First hole band in a continuum model of alternately twisted trilayer WS₂ at 2.5°

Take a moiré period of 7.3 nm and a mass of 0.4 mₑ, rounded so that a wave p = (h, j), in reciprocal vectors 60° apart, costs 94|p|² = 94(h² + hj + j²) meV. Summing over g = (1, 0), (−1, 1), (0, −1), and with illustrative couplings, one valley's holes see −42 Σ cos(g·r + 128°) in layer 1, −84 Σ cos(g·r − 128°) in layer 2 and −42 Σ cos(g·r + 128°) in layer 3. Tunnelling out of layer 2 multiplies by −13 Σ exp(iq·r), over q = (−1/3, −1/3), (2/3, −1/3), (−1/3, 2/3). Bloch vector k has p = k + G + K in layers 1 and 3 and k + G − K in layer 2, with K = (1/3, 1/3). G is any reciprocal vector. With bands E₁(k) ≤ E₂(k) ≤ …, bound the first one's width W and the gap Δ = min E₂ − max E₁, and test whether the band is topological.

Bounds not marked as approximate are rounded outwards (lower ones down, upper ones up), scaled squared distances up and margins down. Percentages and bounds on W and Δ come from the printed numbers.

The potential is at least −249.6 and the tunnelling at most 55.2 in norm, so H ≥ 94|p|² − 304.8. Using that on the waves beyond a cutoff, in the Schur complement, gives a lower matrix to set against Ritz's. At Γ and ±K, combine each wave with its turns by 120°, which takes (1, 0) to (−1, 1), and by 240°, weighted by 1, ωᵐ and ω²ᵐ, with ω = exp(2πi/3). H conserves this rotation index m, and the waves with |p|² ≤ 1/3 give these small matrices:

k | m | layer: diagonal entry | size of coupling | lowest level ≤ | with more waves
Γ | 0 | 1: 94/3 − 42 cos 128° ≈ 57.191; 2: 94/3 − 84 cos 128° ≈ 83.049; 3: 94/3 − 42 cos 128° ≈ 57.191 | 26, 26 | 31.144 | [4.797, 4.798]
Γ | 1 | 1: 94/3 − 42 cos 248° ≈ 47.067; 2: 94/3 − 84 cos 248° ≈ 62.800; 3: 94/3 − 42 cos 248° ≈ 47.067 | 13, 13 | 34.937 | [−2.081, −2.080]
Γ | 2 | 1: 94/3 − 42 cos 8° ≈ −10.258; 2: 94/3 − 84 cos 8° ≈ −51.849; 3: 94/3 − 42 cos 8° ≈ −10.258 | 13, 13 | −58.810 | [−110.348, −110.347]
K | 0 | 1: 94/3 − 42 cos 128° ≈ 57.191; 2: 0; 3: 94/3 − 42 cos 128° ≈ 57.191 | 13√3, 13√3 | −14.202 | [−111.166, −111.165]
K | 1 | 1: 94/3 − 42 cos 8° ≈ −10.2579; 3: 94/3 − 42 cos 8° ≈ −10.2579 | 0 | −10.257 | [−30.946, −30.945]
K | 2 | 1: 94/3 − 42 cos 248° ≈ 47.067; 3: 94/3 − 42 cos 248° ≈ 47.067 | 0 | 47.067 | [6.522, 6.523]
−K | 0 | 1: 0; 2: 94/3 − 84 cos 128° ≈ 83.049; 3: 0 | 13√3, 13√3 | −10.804 | [−38.911, −38.910]
−K | 1 | 2: 94/3 − 84 cos 8° ≈ −51.849 | – | −51.849 | [−110.238, −110.237]
−K | 2 | 2: 94/3 − 84 cos 248° ≈ 62.8003 | – | 62.801 | [5.400, 5.401]

In the whole zone |k| ≤ 1/√3, and one lower matrix serves for all levels below −29 if the omitted waves lie higher:

waves | omitted waves at least | upper − lower for E₁ and E₂ at the corners
36 | 94(√(13/3) − 1/√3)² − 304.8 ≈ −92 | no bound
63 | 94(√(19/3) − 1/√3)² − 304.8 ≈ 49 | up to about 12
108 | 94(√(31/3) − 1/√3)² − 304.8 ≈ 349 | up to about 0.12
162 | 94(√(49/3) − 1/√3)² − 304.8 ≈ 823 | up to about 0.00098
270 | 94(√(76/3) − 1/√3)² − 304.8 ≈ 1562 | up to about 7.3×10⁻⁷

The rotations and a mirror with complex conjugation leave 1/6 of the zone, a triangle with corners Γ = (0, 0), K′ = (2/3, −1/3) and K = (1/3, 1/3) (K′ is equivalent to −K). Cut it into cells, and let μ ≤ E₁ be the lower matrix's least eigenvalue. For any point c, μ − 94|k − c|² is concave in k, so its least value at the corners bounds the whole cell. With rounded entries, four triangles give E₁ ≥ −116.810:

corners | μ there | c | 94 × squared distance to c | least difference
Γ, (1/3, −1/6), (1/6, 1/6) | −110.348, −110.392, −110.704 | (0.17, 0.01) | 2.886, 2.730, 2.260 | −113.234
(1/6, 1/6), (1/3, −1/6), K | −110.704, −110.392, −111.166 | (0.33, 0.09) | 1.884, 6.114, 5.644 | −116.810
(1/3, −1/6), (1/2, 0), K | −110.392, −110.668, −111.166 | (0.33, 0.09) | 6.114, 2.040, 5.644 | −116.810
(1/3, −1/6), K′, (1/2, 0) | −110.392, −110.238, −110.668 | (0.5, −0.16) | 2.720, 2.720, 2.407 | −113.112

From above, freeze each cell's lowest state at its centre. Its energy is convex in k, so the corners prove E₁ ≤ −104.090:

corners | frozen state's energy there
Γ, (1/3, −1/6), (1/6, 1/6) | −107.670, −107.794, −107.984
(1/6, 1/6), (1/3, −1/6), K | −109.874, −104.114, −105.288
(1/3, −1/6), (1/2, 0), K | −104.090, −109.833, −105.311
(1/3, −1/6), K′, (1/2, 0) | −107.765, −107.530, −107.934

E₂ is bounded from below like E₁, after adding to the lower matrix a large multiple of the projector on the centre's lowest state, which has rank one. Conversely, E₁ ≤ −111.16505 at K, E₁ ≥ −110.23714 at K′ and E₂ ≤ −38.91085 at K′, so Δ ≤ 71.32629 and W ≥ 0.92791. The slack is the distance to that, as a share of it. Now bisect the worst cell repeatedly, each half keeping its parent's bound if that is better. Here the corner values and distances aren't rounded.

triangles, at most | min E₁ ≥ | max E₁ ≤ | min E₂ ≥ | W ≤ | slack | time
4 | −116.660 | −104.090 | −39.472 | 12.570 | 1255% | 2.0 s
16 | −112.449 | −108.681 | −38.912 | 3.768 | 306% | 8.9 s
64 | −111.184 | −110.032 | −38.912 | 1.152 | 24% | 25 s
256 | −111.16506 | −110.23671 | −38.91143 | 0.92835 | 0.047% | 86 s

So 0.92791 ≤ W ≤ 0.92835 and 71.32528 ≤ Δ ≤ 71.32629 meV. The band is isolated, with Δ/W ≥ 76, and has m = 2, 0 and 1 at Γ, K and −K. Up to sign, their sum is the Chern number modulo 3, so that is a multiple of 3, perhaps zero.

As the phase varies from its 128°, these are the lowest state's m and the least margin by which it lies below the next:

phase | Γ | K | −K
10° | 0, by 102 | 0, by 102 | 0, by 97
40° | 0, by 82 | 0, by 86 | 0, by 75
70° | 2, by 11 | 0, by 47 | 1, by 4.5
100° | 2, by 75 | 0, by 75 | 1, by 63
130° | 2, by 79 | 0, by 79 | 1, by 70
160° | 2, by 59 | 0, by 59 | 1, by 43

So bands 1 and 2 touch at Γ and −K between 40 and 70°.